Lowest level of a polyomino of 17 squares with free, hard and attractive walls

· · A B C ·
· D E F G ·
H I J K L M
N O P Q · ·

In the union of these 17 unit squares, a particle has the energy ∫|∇ψ|² + ∮αψ², so that ∂ψ/∂n + αψ = 0 on the boundary. Here α = −2 along the left of D and the bottom of LM; α = ∞ (hard, ψ = 0) along the top of D and the right of CG; and α = 0 (free, or Neumann) on every other wall. Bound the lowest eigenvalue λ, in the continuum, and decide its sign. How does λ respond to a change of one wall?

Bounds are rounded outwards (lower ones down, upper ones up). Gaps come from the printed numbers.

Along a straight run of squares, the energy per unit probability is at least the lowest level of an interval with the same length and end coefficients.

direction | runs | length | α at the ends | level ≥
along x | ABC | 3 | 0, ∞ | 0.274
along x | DEFG | 4 | −2, ∞ | −4.000
along x | HIJKLM | 6 | 0, 0 | 0
along x | NOPQ | 4 | 0, 0 | 0
along y | AEJP, BFKQ | 4 | 0, 0 | 0
along y | CGL | 3 | −2, 0 | −4.001
along y | DIO | 3 | 0, ∞ | 0.274
along y | HN | 2 | 0, 0 | 0
along y | M | 1 | −2, 0 | −4.266

No square's two runs are cheaper than G's, so slicing gives λ ≥ −8.001.

From above, try a piecewise bilinear ψ with these corner values:

 ·  ·  0  0  0  0  ·
 ·  0  0  0  0  0  ·
 0  0  0  0  1  0  4
 0  0  0  0  2 13 16
 0  0  0  0  0  ·  ·

Summed over A to Q, ∫|∇ψ|² = (0 + 0 + 0 + 0 + 0 + 4 + 4 + 0 + 0 + 0 + 16 + 588 + 1012 + 0 + 0 + 0 + 16)/6 = 820/3 and ∫ψ² = (0 + 0 + 0 + 0 + 0 + 4 + 4 + 0 + 0 + 0 + 28 + 834 + 2956 + 0 + 0 + 0 + 16)/36 = 1921/18. The integral of ψ² is 832/3 where α = −2. So λ ≤ −5064/1921 ≤ −2.636.

Hersch's method gives each shared edge its own number p, and adds p∫ψ² over that edge to the energy on one side and −p∫ψ² on the other, which changes nothing in total. Each square then separates into intervals with these Robin coefficients at their ends (α at walls), and λ is at least the lowest square's level. The table gives each interval's two coefficients and its ground state, with rounded constants and coordinates measured within the square, and adds up the exact levels, each rounded down.

square | x ends: ground state | y ends: ground state | level ≥
A | (0, −0.9): cosh(1.12x) | (−1.4, 0): cosh(1.54(1−y)) | −1.247 − 2.360 = −3.607
B | (0.9, 0.3): cos(1.01x − 0.73) | (−2.1, 0): cosh(2.16(1−y)) | 1.027 − 4.653 = −3.626
C | (−0.3, ∞): sin(1.35(1−x)) | (−2.3, 0): cosh(2.34(1−y)) | 1.829 − 5.489 = −3.660
D | (−2, −2.3): cosh(2.55x − 1.1) | (0.2, ∞): sin(1.69(1−y)) | −6.488 + 2.851 = −3.637
E | (2.3, −2.1): sinh(2.10x + 1.5) | (0, 1.4): cos(0.967y) | −4.398 + 0.934 = −3.464
F | (2.1, −0.9): sinh(0.705x + 0.35) | (−1.8, 2.1): sinh(1.79(1−y) + 1.3) | −0.498 − 3.212 = −3.710
G | (0.9, ∞): sin(1.99(1−x)) | (−2.7, 2.3): cosh(2.70(1−y) + 1.3) | 3.978 − 7.301 = −3.323
H | (0, −1.8): cosh(1.88x) | (0, 0): 1 | −3.554
I | (1.8, −1.8): exp(1.8x) | (0, −0.2): cosh(0.463y) | −3.240 − 0.215 = −3.455
J | (1.8, −1.9): cosh(1.90x + 1.8) | (0, 0): 1 | −3.619
K | (1.9, −2.5): cosh(2.50x + 0.99) | (2.1, 1.8): cos(1.70y − 0.89) | −6.273 + 2.899 = −3.374
L | (2.5, −0.6): sin(0.493x + 0.19) | (−2, 2.7): sinh(1.99(1−y) + 0.94) | 0.243 − 3.955 = −3.712
M | (0.6, 0): cos(0.705(1−x)) | (−2, 0): cosh(2.07(1−y)) | 0.497 − 4.266 = −3.769
N | (0, −1.8): cosh(1.88x) | (0, 0): 1 | −3.554
O | (1.8, −1.9): cosh(1.90x + 1.8) | (0, 0): 1 | −3.619
P | (1.9, −1.9): exp(1.9x) | (0, 0): 1 | −3.610
Q | (1.9, 0): cos(1.06(1−x)) | (0, −2.1): cosh(2.16y) | 1.126 − 4.653 = −3.527

Hence λ ≥ −3.769, set by M. Subdividing tightens this. Each row below uses the optimal p on its grid for the lower bound, and Rayleigh–Ritz with piecewise biquadratic functions for the upper one. The best trial state's kinetic energy is 4.07. Graded parts grow as 1:3:5:… from both ends.

parts per side | numbers p | functions | lower | upper | gap/kinetic energy | time
1 | 24 | 81 | −3.750 | −3.534 | 5.3% | 10 ms
2 equal | 116 | 299 | −3.721 | −3.616 | 2.6% | 20 ms
4 graded | 504 | 1143 | −3.688 | −3.644 | 1.1% | 70 ms
8 graded | 2096 | 4463 | −3.672 | −3.653 | 0.47% | 0.3 s
16 graded | 8544 | 17631 | −3.6639 | −3.6566 | 0.18% | 1.3 s

The attraction pulls λ below zero, which the bilinear trial state is the first to prove.

With a single wall changed, the same two methods give these enclosures of λ, for seven of the twelve walls.

wall | α | lower | upper
top of D | ∞ → 0 | −3.667 | −3.655
bottom of LM | −2 → 0 | −0.0298 | −0.0257
left of D | −2 → 0 | −3.667 | −3.655
right of CG | ∞ → 0 | −3.718 | −3.717
left of A | 0 → ∞ | −3.667 | −3.655
right of M | 0 → ∞ | −2.159 | −2.142
top of M | 0 → ∞ | −3.251 | −3.248